Anticommuting sets for eight Majorana fermions with ten couplings

The γᵢ are Hermitian, with γᵢγⱼ + γⱼγᵢ = 2δᵢⱼ, and act on 16 states, of both fermion parities. A string is a Hermitian product such as iγ₁γ₂, and squares to 1. Enclose the lowest eigenvalue E₀ of
  (a) H = −3iγ₁γ₆ + iγ₂γ₆ + 2γ₁γ₂γ₄γ₈ + γ₁γ₂γ₅γ₆ − γ₁γ₂γ₆γ₈ + 2γ₁γ₅γ₆γ₈ + 3γ₁γ₆γ₇γ₈ + 2γ₂γ₄γ₅γ₇ − 2γ₂γ₅γ₇γ₈ − γ₃γ₅γ₆γ₇
  (b) H = 2iγ₁γ₆ − 4iγ₂γ₆ − 2γ₁γ₂γ₄γ₈ − γ₁γ₂γ₅γ₆ + γ₁γ₂γ₆γ₈ + 2γ₁γ₅γ₆γ₈ − 3γ₁γ₆γ₇γ₈ + γ₂γ₄γ₅γ₇ − 3γ₂γ₅γ₇γ₈ − 3γ₃γ₅γ₆γ₇

Bounds are rounded outwards (lower ones down, upper ones up). Percentages come from the rounded numbers as printed.

(a) Giving each term its own lowest eigenvalue, E₀ ≥ −18. These terms anticommute:
  iγ₁γ₆ with iγ₂γ₆, γ₁γ₂γ₄γ₈, γ₃γ₅γ₆γ₇
  iγ₂γ₆ with γ₁γ₂γ₄γ₈, γ₁γ₅γ₆γ₈, γ₁γ₆γ₇γ₈, γ₂γ₄γ₅γ₇, γ₂γ₅γ₇γ₈, γ₃γ₅γ₆γ₇
  γ₁γ₂γ₄γ₈ with γ₁γ₂γ₆γ₈
  γ₁γ₂γ₅γ₆ with γ₁γ₂γ₆γ₈, γ₁γ₅γ₆γ₈
  γ₁γ₂γ₆γ₈ with γ₁γ₅γ₆γ₈, γ₁γ₆γ₇γ₈, γ₂γ₄γ₅γ₇, γ₃γ₅γ₆γ₇
  γ₁γ₅γ₆γ₈ with γ₁γ₆γ₇γ₈, γ₂γ₄γ₅γ₇
  γ₁γ₆γ₇γ₈ with γ₂γ₄γ₅γ₇
  γ₂γ₄γ₅γ₇ with γ₂γ₅γ₇γ₈
A sum Σ aP of mutually anticommuting strings squares to Σ a², so it is at least −√(Σ a²). Splitting the terms into such groups,
  −3iγ₁γ₆ + iγ₂γ₆ + 2γ₁γ₂γ₄γ₈ ≥ −√(9 + 1 + 4) = −√14
  2γ₂γ₄γ₅γ₇ − γ₁γ₂γ₆γ₈ + 2γ₁γ₅γ₆γ₈ + 3γ₁γ₆γ₇γ₈ ≥ −√(4 + 1 + 4 + 9) = −3√2
  γ₁γ₂γ₅γ₆ − γ₃γ₅γ₆γ₇ − 2γ₂γ₅γ₇γ₈ ≥ −4 (term by term)
and E₀ ≥ −4 − 3√2 − √14 ≥ −11.9843.

Putting a = ⟨P⟩ gives Σ⟨P⟩² ≤ 1 on any such set. These inequalities can be added with weights, even where the sets overlap. The weighted sets
  3 × {iγ₁γ₆, iγ₂γ₆, γ₃γ₅γ₆γ₇}
  5 × {iγ₁γ₆, iγ₂γ₆, γ₁γ₂γ₄γ₈}
  2 × {γ₁γ₂γ₅γ₆, γ₁γ₂γ₆γ₈, γ₁γ₅γ₆γ₈}
  4 × {iγ₂γ₆, γ₂γ₄γ₅γ₇, γ₂γ₅γ₇γ₈}
  7 × {γ₁γ₂γ₆γ₈, γ₁γ₅γ₆γ₈, γ₁γ₆γ₇γ₈, γ₂γ₄γ₅γ₇}
add up to 8⟨iγ₁γ₆⟩² + 12⟨iγ₂γ₆⟩² + 5⟨γ₁γ₂γ₄γ₈⟩² + 2⟨γ₁γ₂γ₅γ₆⟩² + 9⟨γ₁γ₂γ₆γ₈⟩² + 9⟨γ₁γ₅γ₆γ₈⟩² + 7⟨γ₁γ₆γ₇γ₈⟩² + 11⟨γ₂γ₄γ₅γ₇⟩² + 4⟨γ₂γ₅γ₇γ₈⟩² + 3⟨γ₃γ₅γ₆γ₇⟩² ≤ 21. By Cauchy–Schwarz, with each squared coupling divided by its coefficient in that sum,
  ⟨H⟩² ≤ 21·(9/8 + 1/12 + 4/5 + 1/2 + 1/9 + 4/9 + 9/7 + 4/11 + 4/4 + 1/3) = 167611/1320,
so E₀ ≥ −11.2685.

For an upper bound, start from the state with γ₃γ₅γ₆γ₇ = γ₂γ₅γ₇γ₈ = 1, γ₁γ₂γ₄γ₈ = γ₁γ₆γ₇γ₈ = −1. With c = cos θ and s = sin θ, U = exp(iθG/2) has U†PU = cP + i·sPG if P anticommutes with G. Apply U in turn for
  G = γ₁γ₃γ₅γ₇, c₁ = 21/29, s₁ = 20/29
  G = iγ₅γ₇, c₂ = 21/29, s₂ = 20/29
  G = iγ₄γ₈, c₃ = 12/13, s₃ = 5/13
Only products of the fixed strings have nonzero means in the starting state, so ⟨iγ₁γ₆⟩ = s₁ = 20/29, ⟨iγ₂γ₆⟩ = ⟨γ₁γ₂γ₆γ₈⟩ = 0, ⟨γ₁γ₂γ₄γ₈⟩ = −c₁ = −21/29, ⟨γ₁γ₂γ₅γ₆⟩ = c₂ = 21/29, ⟨γ₁γ₅γ₆γ₈⟩ = −s₂c₃ = −240/377, ⟨γ₁γ₆γ₇γ₈⟩ = −c₂c₃ = −252/377, ⟨γ₂γ₄γ₅γ₇⟩ = −s₃ = −5/13, ⟨γ₂γ₅γ₇γ₈⟩ = c₃ = 12/13, ⟨γ₃γ₅γ₆γ₇⟩ = c₁ = 21/29. This gives ⟨H⟩ = −3·(20/29) + 2·(−21/29) + 21/29 + 2·(−240/377) + 3·(−252/377) + 2·(−5/13) − 2·(12/13) − 21/29 = −3548/377 ≤ −9.4111.

Hence −11.2685 ≤ E₀ ≤ −9.4111, a gap of 20% of the trial energy's depth below the spectrum's mean (at 0). Numerically (uncertified) E₀ ≈ −9.6101, so the lower bound has 89% of the slack. In the numerical ground state the sets have Σ⟨P⟩² ≈ 0.99, 0.99, 0.82, 0.96, 0.98. Equality in the bound would need, among other things, ⟨γ₁γ₂γ₅γ₆⟩ ≈ −0.93, ⟨γ₁γ₆γ₇γ₈⟩ ≈ −0.80 and ⟨γ₁γ₂γ₄γ₈⟩ ≈ −0.75, where that state has 0.59, −0.61 and −0.68.

(b) Term by term, E₀ ≥ −22. Grouping the terms,
  2iγ₁γ₆ − 4iγ₂γ₆ − 3γ₃γ₅γ₆γ₇ ≥ −√(4 + 16 + 9) = −√29
  γ₂γ₄γ₅γ₇ + γ₁γ₂γ₆γ₈ + 2γ₁γ₅γ₆γ₈ − 3γ₁γ₆γ₇γ₈ ≥ −√(1 + 1 + 4 + 9) = −√15
  −γ₁γ₂γ₅γ₆ − 2γ₁γ₂γ₄γ₈ − 3γ₂γ₅γ₇γ₈ ≥ −6 (term by term)
and E₀ ≥ −6 − √15 − √29 ≥ −15.2582.

The weighted sets
  3 × {iγ₁γ₆, iγ₂γ₆, γ₃γ₅γ₆γ₇}
  2 × {iγ₁γ₆, iγ₂γ₆, γ₁γ₂γ₄γ₈}
  1 × {γ₁γ₂γ₅γ₆, γ₁γ₂γ₆γ₈, γ₁γ₅γ₆γ₈}
  3 × {iγ₂γ₆, γ₂γ₄γ₅γ₇, γ₂γ₅γ₇γ₈}
  2 × {iγ₂γ₆, γ₁γ₅γ₆γ₈, γ₁γ₆γ₇γ₈, γ₂γ₄γ₅γ₇}
  1 × {γ₁γ₂γ₆γ₈, γ₁γ₅γ₆γ₈, γ₁γ₆γ₇γ₈, γ₂γ₄γ₅γ₇}
add up to 5⟨iγ₁γ₆⟩² + 10⟨iγ₂γ₆⟩² + 2⟨γ₁γ₂γ₄γ₈⟩² + ⟨γ₁γ₂γ₅γ₆⟩² + 2⟨γ₁γ₂γ₆γ₈⟩² + 4⟨γ₁γ₅γ₆γ₈⟩² + 3⟨γ₁γ₆γ₇γ₈⟩² + 6⟨γ₂γ₄γ₅γ₇⟩² + 3⟨γ₂γ₅γ₇γ₈⟩² + 3⟨γ₃γ₅γ₆γ₇⟩² ≤ 12. By Cauchy–Schwarz,
  ⟨H⟩² ≤ 12·(4/5 + 16/10 + 4/2 + 1 + 1/2 + 4/4 + 9/3 + 1/6 + 9/3 + 9/3) = 964/5,
so E₀ ≥ −13.8853.

For an upper bound, start from the state with γ₃γ₅γ₆γ₇ = γ₁γ₂γ₄γ₈ = γ₂γ₅γ₇γ₈ = γ₁γ₆γ₇γ₈ = 1. Apply U in turn for
  G = iγ₅γ₇, c₁ = 21/29, s₁ = −20/29
  G = γ₅γ₆γ₇γ₈, c₂ = 24/25, s₂ = 7/25
  G = γ₂γ₄γ₆γ₈, c₃ = 12/13, s₃ = 5/13
Then ⟨iγ₁γ₆⟩ = −c₂s₃ = −24/65, ⟨iγ₂γ₆⟩ = s₂ = 7/25, ⟨γ₁γ₂γ₄γ₈⟩ = ⟨γ₃γ₅γ₆γ₇⟩ = c₂c₃ = 288/325, ⟨γ₁γ₂γ₅γ₆⟩ = −c₁ = −21/29, ⟨γ₁γ₂γ₆γ₈⟩ = ⟨γ₂γ₄γ₅γ₇⟩ = 0, ⟨γ₁γ₅γ₆γ₈⟩ = s₁c₂ = −96/145, ⟨γ₁γ₆γ₇γ₈⟩ = c₁c₂ = 504/725, ⟨γ₂γ₅γ₇γ₈⟩ = c₂ = 24/25. This gives ⟨H⟩ = 2·(−24/65) − 4·(7/25) − 2·(288/325) + 21/29 + 2·(−96/145) − 3·(504/725) − 3·(24/25) − 3·(288/325) ≤ −11.8547.

Hence −13.8853 ≤ E₀ ≤ −11.8547, a gap of 17% of the trial energy's depth below the spectrum's mean (at 0). Numerically E₀ ≈ −12.0605, so the lower bound has 90% of the slack. In the ground state the sets have Σ⟨P⟩² ≈ 0.99, 0.99, 0.90, 0.97, 0.96, 0.90. Equality in the bound would need, among other things, ⟨γ₁γ₂γ₅γ₆⟩ ≈ 0.86, ⟨γ₁γ₆γ₇γ₈⟩ ≈ 0.86 and ⟨γ₁γ₂γ₆γ₈⟩ ≈ −0.43, where that state has −0.65, 0.63 and −0.23.